Building a superpotential for a Coulomb, logarithmic and linear potential for bottom–charm mesons, one function at a time

In the continuum in three dimensions, H = −0.4∇² + V(r), in GeV and GeV⁻¹, for a reduced mass of 1.25, with V(r) = −0.25/r + 0.2 ln r + 0.1r. Bound the lowest level E with ℓ = 0 and with ℓ = 1 by factorizing H. Errors are relative to the kinetic energy.

Bounds are rounded outwards (lower ones down, upper ones up). Errors come from the printed numbers, unless stated otherwise.

For ℓ = 0 and any φ(r), let A = d/dr − 1/r + φ. On reduced radial functions H = 0.4A†A + L, where L = V + 0.4(φ′ + 2φ/r − φ²), so E ≥ inf L (Barta), as A†A ≥ 0. If the solution of Au = 0 has a finite norm and energy, it gives the upper bound ⟨L⟩. Maximizing inf L is a convex problem. Of 32 candidate terms, each step adds the one that does best and can be rounded and proved in interval arithmetic, with near ties going to the shorter formula. A few of the others, picked by rank, are compared with it, using unrounded and uncertified optima. The tables give each step's bounds, L at a few radii, and the time to round and prove the lower bound. Errors are measured from the middle of the node count's interval.

1. Alone, √(1 + r) leaves an error of 11%. Using a constant instead would make it 3.0 times as large, and using 1/(5 + r) instead would make it 4.7 times as large. With φ = 0.5√(1 + r), L = −0.25/r − 0.1 + 0.4√(1 + r)/r + 0.2 ln r + 0.1/√(1 + r) ≥ 0.286, tightest at r ≈ 0.94. Here u = r exp(−(1 + r)^(3/2)/3).
2. Adding r e^(−0.2r) removes 88% of the error. That gain would be 99% as large with r/√(4 + r²), 15% with √(5 + r) and under 1% with 1/r. With φ = 0.42√(1 + r) + 0.144r e^(−0.2r), L = −0.25/r − 0.07056 + 0.02944r + 0.336√(1 + r)/r + 0.2 ln r − 0.048384r√(1 + r)e^(−0.2r) + 0.084/√(1 + r) + 0.1728e^(−0.2r) − 0.01152r e^(−0.2r) − 0.0082944r²e^(−0.4r) ≥ 0.3132, tightest at r ≈ 0.80 and 2.6. Here u = r exp(−0.28(1 + r)^(3/2) + 3.6e^(−0.2r) + 0.72r e^(−0.2r)).
3. Adding 1/(0.5 + r) removes 77% of the error. That gain would be 80% as large with e^(−2r), 21% with √r and under 1% with 1/r. With φ = 0.5√(1 + r) + 0.062r e^(−0.2r) − 0.0785/(0.5 + r), φ′ = 0.25/√(1 + r) + 0.0124(5 − r)e^(−0.2r) + 0.314/(1 + 2r)² and L ≥ 0.31601, tightest at r ≈ 0.79 and 2.9.
4. Adding r e^(−0.04r²) removes 85% of the error. That gain would be 86% as large with r/(1 + r²). With φ = 0.5√(1 + r) + 0.0896r e^(−0.2r) − 0.0838/(0.5 + r) − 0.02087r e^(−0.04r²), φ′ = 0.25/√(1 + r) + 0.01792(5 − r)e^(−0.2r) + 0.3352/(1 + 2r)² + 0.0008348(2r² − 25)e^(−0.04r²) and L ≥ 0.31671, tightest at r ≈ 0.67, 2.2 and 5.3.
5. Adding r e^(−r²) removes 58% of the error. That gain would be 87% as large with r e^(−2r). With φ = 0.5√(1 + r) + 0.089r e^(−0.2r) − 0.08433/(0.5 + r) − 0.02035r e^(−0.04r²) + 0.00073r e^(−r²), φ′ = 0.25/√(1 + r) + 0.0178(5 − r)e^(−0.2r) + 0.33732/(1 + 2r)² + 0.000814(2r² − 25)e^(−0.04r²) + 0.00073(1 − 2r²)e^(−r²) and L ≥ 0.316782, tightest at r ≈ 0.32, 1.0 and 2.1.

A validated node count gives 0.316835080 < E < 0.316835081, with a kinetic energy near 0.286.
step | lower | error | upper | error | L(0.2) | L(0.83) | L(1.5) | L(2.5) | L(4) | time
1 | 0.286 | 11% | 0.3179 | 0.37% | 0.610 | 0.287 | 0.299 | 0.336 | 0.383 | 10 ms
2 | 0.3132 | 1.3% | 0.316878 | 0.015% | 0.4338 | 0.3133 | 0.3153 | 0.3137 | 0.3230 | 30 ms
3 | 0.31601 | 0.29% | 0.3168366 | 0.00053% | 0.3362 | 0.31604 | 0.31673 | 0.31615 | 0.31806 | 70 ms
4 | 0.31671 | 0.044% | 0.316835126 | 0.000016% | 0.31898 | 0.31674 | 0.31680 | 0.31675 | 0.31699 | 0.1 s
5 | 0.316782 | 0.019% | 0.316835103 | 7.9×10⁻⁶% | 0.317362 | 0.316786 | 0.316790 | 0.316809 | 0.317027 | 0.2 s

Refitting without one term multiplies the final unrounded error by 61 (√(1 + r)), 26 (r e^(−0.2r)), 16 (1/(0.5 + r)), 7.8 (r e^(−0.04r²)) and 2.3 (r e^(−r²)). At step 5 the dual optimum (uncertified), the lowest-energy distribution that these terms can't rule out, puts probabilities 0.063, 0.390 and 0.547 at r ≈ 0.315, 1.05 and 2.19. Its ⟨r⟩ ≈ 1.63 and ⟨V⟩ ≈ 0.0324 compare with the true 1.65 and 0.0306.

For ℓ = 1, L = V + 0.4(φ′ + 4φ/r − φ²).

1. Alone, √(0.5 + r) leaves an error of 4.5%. Using a constant instead would make it 5.5 times as large, and using 1/(10 + r) instead would make it 7.6 times as large. With φ = 0.48√(0.5 + r), L = −0.25/r − 0.04608 + 0.00784r + 0.768√(0.5 + r)/r + 0.2 ln r + 0.096/√(0.5 + r) ≥ 0.643, tightest at r ≈ 2.8. Here u = r² exp(−0.32(0.5 + r)^(3/2)).
2. Adding r e^(−0.1r) removes 93% of the error. That gain would be 98% as large with r/√(25 + r²). With φ = 0.33√(0.5 + r) + 0.1206r e^(−0.1r), L = −0.25/r − 0.02178 + 0.05644r + 0.528√(0.5 + r)/r + 0.2 ln r − 0.0318384r√(0.5 + r)e^(−0.1r) + 0.2412e^(−0.1r) − 0.004824r e^(−0.1r) + 0.066/√(0.5 + r) − 0.005817744r²e^(−0.2r) ≥ 0.65521, tightest at r ≈ 1.6 and 3.4. Here u = r² exp(−0.22(0.5 + r)^(3/2) + 12.06e^(−0.1r) + 1.206r e^(−0.1r)).
3. Adding √(2 + r) removes 91% of the error. That gain would be 74% as large with r/√(25 + r²). With φ = 0.739√(0.5 + r) + 0.0173r e^(−0.1r) − 0.23911√(2 + r), φ′ = 0.3695/√(0.5 + r) + 0.00173(10 − r)e^(−0.1r) − 0.119555/√(2 + r) and L ≥ 0.656033, tightest at r ≈ 1.8 and 4.0.

A validated node count gives 0.656113007 < E < 0.656113008, with a kinetic energy near 0.292.
step | lower | error | upper | error | L(0.7) | L(1.7) | L(2.7) | L(3.8) | L(6) | time
1 | 0.643 | 4.5% | 0.65663 | 0.18% | 0.820 | 0.661 | 0.644 | 0.650 | 0.682 | 20 ms
2 | 0.65521 | 0.31% | 0.656125 | 0.0041% | 0.6723 | 0.65528 | 0.65546 | 0.65541 | 0.6699 | 40 ms
3 | 0.656033 | 0.027% | 0.656113069 | 0.000021% | 0.65821 | 0.656042 | 0.656076 | 0.656036 | 0.656699 | 0.1 s

At step 3 the dual optimum (uncertified), the lowest-energy distribution that these terms can't rule out, puts probabilities 0.5500 and 0.4500 at r ≈ 1.784 and 4.014. Its ⟨r⟩ ≈ 2.79 and ⟨V⟩ ≈ 0.362 compare with the true 2.79 and 0.364.

These factorizations alone put the excitation energy between 0.33919 and 0.33934.